Chiral XY chain with a biquadratic coupling in the potential 0.6(1 − cos x) + 0.1(1 − cos 2x)

An infinite classical chain has planar spins at angles xᵢ, and H = Σ [W(xᵢ₊₁ − xᵢ) + V(xᵢ)], with W(d) = 1 − cos(d − a) + 0.2(1 − cos 2d) and V(x) = 0.6(1 − cos x) + 0.1(1 − cos 2x). Bound the least energy per site, E₀, over all configurations and mean twists, for a = 50°, 60°, 85°, 105°, 135° and 155°.

Bounds are rounded outwards (lower ones down, upper ones up) after allowing for numerical error, so even a round value can move by one in the last place. Gaps come from the printed bounds.

Give the link from x to y the energy W(y − x) + (V(x) + V(y))/2 + u(y) − u(x). For any bounded u the last two terms telescope, so the cheapest link bounds E₀ from below. The symmetry (x, y) → (−y, −x) allows an odd u, so take u = Σ bₘ sin mx, with m = 1 to n. A linear program chooses the bₘ, and interval arithmetic on a refined grid, with a bound on the curvature between its points, proves each minimum. By periodicity only |y − x − a| ≤ π matters.

For a = 50°, the trial state, from a search of periodic ones, has every x = 0°. It gives E₀ ≤ 0.35722, while one with a mean step of 72° lies 152% higher (such comparisons use unrounded energies, and omit rivals with periods over 7 sites, which can lie closer or slightly lower). With u = 0 a cheapest link runs from about −13° to 13°, and changes sin x by 0.45, which a chain cannot do on average. Percentages are relative to the upper bound.

n | bₘ | lower bound | gap
0 | – | 0.188 | 47%
1 | 0.77 | 0.35720 | 0.0056%

For a = 60°, the trial state has every x = 0°. It gives E₀ ≤ 0.50001, while states with mean steps of 51.4° and 60° lie 50% and 60% higher. With u = 0 a cheapest link runs from about −16° to 16°, and changes sin x by 0.55.

n | bₘ | lower bound | gap
0 | – | 0.267 | 47%
1 | 0.779 | 0.49757 | 0.49%
2 | 0.80, 0.03 | 0.49998 | 0.0060%

For a = 85°, the trial state takes x = 5.1°, 20.1°, 54.3°, 180°, 305.7°, 339.9°, 354.9° and repeats 360° further on, a mean step of 51.4°. It gives E₀ ≤ 0.88739, while states with mean steps of 60° and 72° lie 0.039% and 1.0% higher. With u = 0 a cheapest link runs from about −24° to 24°, and changes sin x by 0.81.

n | bₘ | lower bound | gap
0 | – | 0.507 | 43%
1 | 0.42 | 0.776 | 13%
2 | 0.412, 0.106 | 0.8540 | 3.8%
3 | 0.385, 0.096, 0.044 | 0.8764 | 1.2%
5 | not listed | 0.88597 | 0.16%

For a = 105°, the trial state takes x = 36.4°, 180°, 323.6° and repeats 360° further on, a mean step of 120°. It gives E₀ ≤ 0.93750, while states with mean steps of 102.9° and 90° lie 0.78% and 1.8% higher. With u = 0 a cheapest link runs from about −39° to 39°, and changes sin x by 1.3.

n | bₘ | lower bound | gap
0 | – | 0.704 | 25%
1 | 0.2 | 0.9206 | 1.8%
2 | 0.180, 0.015 | 0.9266 | 1.2%
3 | 0.1378, 0.0084, 0.0295 | 0.93451 | 0.32%
5 | not listed | 0.93733 | 0.018%

For a = 135°, the trial state takes x = −16.9°, 135.2°, 296°, 424°, 584.8°, 736.9°, 900° and repeats 1080° further on, a mean step of 154.3°. It gives E₀ ≤ 0.80593, while states with mean steps of 144° and 180° lie 1.7% and 11% higher. With u = 0 a cheapest link runs from about −137° to 12°, and changes sin x by 0.89.

n | bₘ | lower bound | gap
0 | – | 0.7125 | 12%
1 | 0.07 | 0.7409 | 8.1%
2 | 0.08, −0.07 | 0.7853 | 2.6%
3 | 0.086, −0.074, −0.012 | 0.79704 | 1.1%
5 | not listed | 0.80568 | 0.031%

For a = 155°, the trial state takes x = 0°, 180° and repeats 360° further on, a mean step of 180°. It gives E₀ ≤ 0.69370, while states with mean steps of 154.3° and 144° lie 8.2% and 19% higher. With u = 0 a cheapest link runs from about −160° to 4°, and changes sin x by 0.41.

n | bₘ | lower bound | gap
0 | – | 0.6374 | 8.1%
1 | 0.04 | 0.6444 | 7.1%
2 | 0.036, −0.118 | 0.6809 | 1.8%
3 | 0.0577, −0.1590, −0.0159 | 0.69064 | 0.44%
5 | not listed | 0.69368 | 0.0029%

The lower bounds took 5 s.